Ground state of a quantum graph with one independent loop and four Dirichlet ends

The wires are AB, AC, AD, CN, DE, DF, FG, FI, GH, GJ, IK, KL, KM, LN, CO, IO, LO, NO of length 1. On each, the Hamiltonian is −d²/dx². At an end marked O, ψ = 0. At the vertices A to N, ψ is continuous and its outgoing slopes add up to zero. Bound the lowest level λ₁.

Bounds are rounded outwards (lower ones down, upper ones up), and the tabulated energies are rounded up. Gaps come from the printed bounds.

The total length is 18, and cutting AB, DE, FG, GH, GJ or KM would isolate a part from O, so rearrangement onto an interval with one free end gives λ₁ ≥ π²/1296 ≥ 0.00761.

The torsion function w solves −w″ = 1. Its vertex values, named after the vertices, obey Σ(own − neighbour's)/ℓ = Σℓ/2, summed over a vertex's wires, of lengths ℓ:

6A − 2B − 2C − 2D = 3
−2A + 2B = 1
−2A + 6C − 2N = 3
−2A + 6D − 2E − 2F = 3
−2D + 2E = 1
−2D + 6F − 2G − 2I = 3
−2F + 6G − 2H − 2J = 3
−2G + 2H = 1
−2F + 6I − 2K = 3
−2G + 2J = 1
−2I + 6K − 2L − 2M = 3
−2K + 6L − 2N = 3
−2K + 2M = 1
−2C − 2L + 6N = 3

So (A, B, C, D, E, F, G, H, I, J, K, L, M, N) = (817, 868, 425, 1005, 1056, 989, 1244, 1295, 565, 1295, 553, 337, 604, 305)/102.

wire | ℓ | w, with x from the first end | maximum | ∫w | ∫w²
AB | 1 | 817/102 + x − x²/2 | 8.510 at B | 8.343 | 69.63
AC | 1 | 817/102 − 341x/102 − x²/2 | 8.010 at A | 6.172 | 39.32
AD | 1 | 817/102 + 239x/102 − x²/2 | 335/34 at D | 9.015 | 81.55
CN | 1 | 25/6 − 23x/34 − x²/2 | 25/6 at C | 3.662 | 13.53
DE | 1 | 335/34 + x − x²/2 | 176/17 at E | 10.186 | 103.78
DF | 1 | 335/34 + 35x/102 − x²/2 | 9.912 at x = 35/102 | 9.858 | 97.18
FG | 1 | 989/102 + 3x − x²/2 | 12.20 at G | 375/34 | 122.17
FI | 1 | 989/102 − 373x/102 − x²/2 | 9.696 at F | 7.701 | 60.75
GH | 1 | 622/51 + x − x²/2 | 12.696 at H | 213/17 | 157.01
GJ | 1 | 622/51 + x − x²/2 | 12.696 at J | 213/17 | 157.01
IK | 1 | 565/102 + 13x/34 − x²/2 | 5.612 at x = 13/34 | 5.564 | 30.96
KL | 1 | 553/102 − 55x/34 − x²/2 | 5.422 at K | 4.446 | 20.14
KM | 1 | 553/102 + x − x²/2 | 5.922 at M | 5.755 | 33.14
LN | 1 | 337/102 + 19x/102 − x²/2 | 3.321 at x = 19/102 | 3.230 | 10.45
CO | 1 | 25/6 − 11x/3 − x²/2 | 25/6 at C | 13/6 | 6.14
IO | 1 | 565/102 − 257x/51 − x²/2 | 5.539 at I | 97/34 | 10.70
LO | 1 | 337/102 − 143x/51 − x²/2 | 3.304 at L | 59/34 | 3.92
NO | 1 | 305/102 − 127x/51 − x²/2 | 2.990 at N | 1.578 | 3.24

For a positive function, the least value of −w″/w is a lower bound (Barta), so λ₁ ≥ 1/max w ≥ 0.07876. As a trial state, w gives λ₁ ≤ ∫w/∫w² ≈ 118.4/1021, at most 0.1160.

A bound on λ₂ comes from the trace of the Green function. Between vertices it is the inverse R of the conductance matrix, and 153R has the lower triangle

A: 175
B: 175 328
C: 68 68 85
D: 129 129 51 207
E: 129 129 51 207 360
F: 83 83 34 132 132 181
G: 83 83 34 132 132 181 334
H: 83 83 34 132 132 181 334 487
I: 37 37 17 57 57 77 77 77 97
J: 83 83 34 132 132 181 334 334 77 487
K: 28 28 17 39 39 50 50 50 61 50 133
L: 19 19 17 21 21 23 23 23 25 23 52 79
M: 28 28 17 39 39 50 50 50 61 50 133 52 286
N: 29 29 34 24 24 19 19 19 14 19 23 32 23 73

Setting ψ = 0 at all vertices lowers no level, and reduces Σ1/λₙ by T = Σℓ(Rᵤᵤ + Rᵤᵥ + Rᵥᵥ)/3 = (678 + 328 + 511 + 192 + 774 + 520 + 696 + 355 + 1155 + 1155 + 291 + 264 + 552 + 184 + 85 + 97 + 79 + 73)/459 = 2663/153. It leaves the lowest levels π² and π². So 1/λ₁ ≤ T + 1/π², or λ₁ ≥ 0.05712, and 1/λ₂ ≤ T + 2/π² − 1/0.1160, or λ₂ ≥ 0.111. That fails to clear 0.1160.

Grounding one more vertex (ψ = 0 there) gives a lowest level of at most λ₂. The new torsion function peaks at 8.897 for A, 10.54 for B, 375/34 for C, 295/46 for D, 89/10 for E, 4.064 for F, 5.533 for G, 6.912 for H, 8.299 for I, 6.912 for J, 405/38 for K, 11.73 for L, 11.66 for M and 11.92 for N. With F grounded it has A = 645/181, B = 1471/362, C = 849/362, D = 1007/362, E = 594/181, G = 5/2, H = 3, I = 256/181, J = 3, K = 993/362, L = 375/181, M = 587/181, N = 357/181 and peaks at B, so Barta gives λ₂ ≥ 0.246.

With more digits, the energy of w is 118.35/1020.6 ≈ 0.11596, and its variance is 18/1020.6 − 0.11596² ≈ 0.00419. Temple's bound is 0.11596 − 0.00419/(0.246 − 0.11596), so λ₁ ≥ 0.0837, above Barta's 0.07876. Each further step solves −v″ = w and replaces w by v. The table gives its energy and variance, and Temple's bound both with λ₂ ≥ 0.246 and with λ₂ ≥ 0.358, which an exact count of levels proves.

step | upper | variance | lower, with 0.246 | with 0.358 | smaller gap/upper | time so far
1 | 0.1160 | 0.00419 | 0.0837 | 0.0986 | 15% | <1 ms
2 | 0.109475 | 0.00013312 | 0.10849 | 0.10893 | 0.50% | 3 ms
3 | 0.10908054 | 9.1×10⁻⁶ | 0.109014 | 0.109043 | 0.034% | 5 ms
4 | 0.1090509 | 7.13×10⁻⁷ | 0.1090456 | 0.1090480 | 0.0027% | 8 ms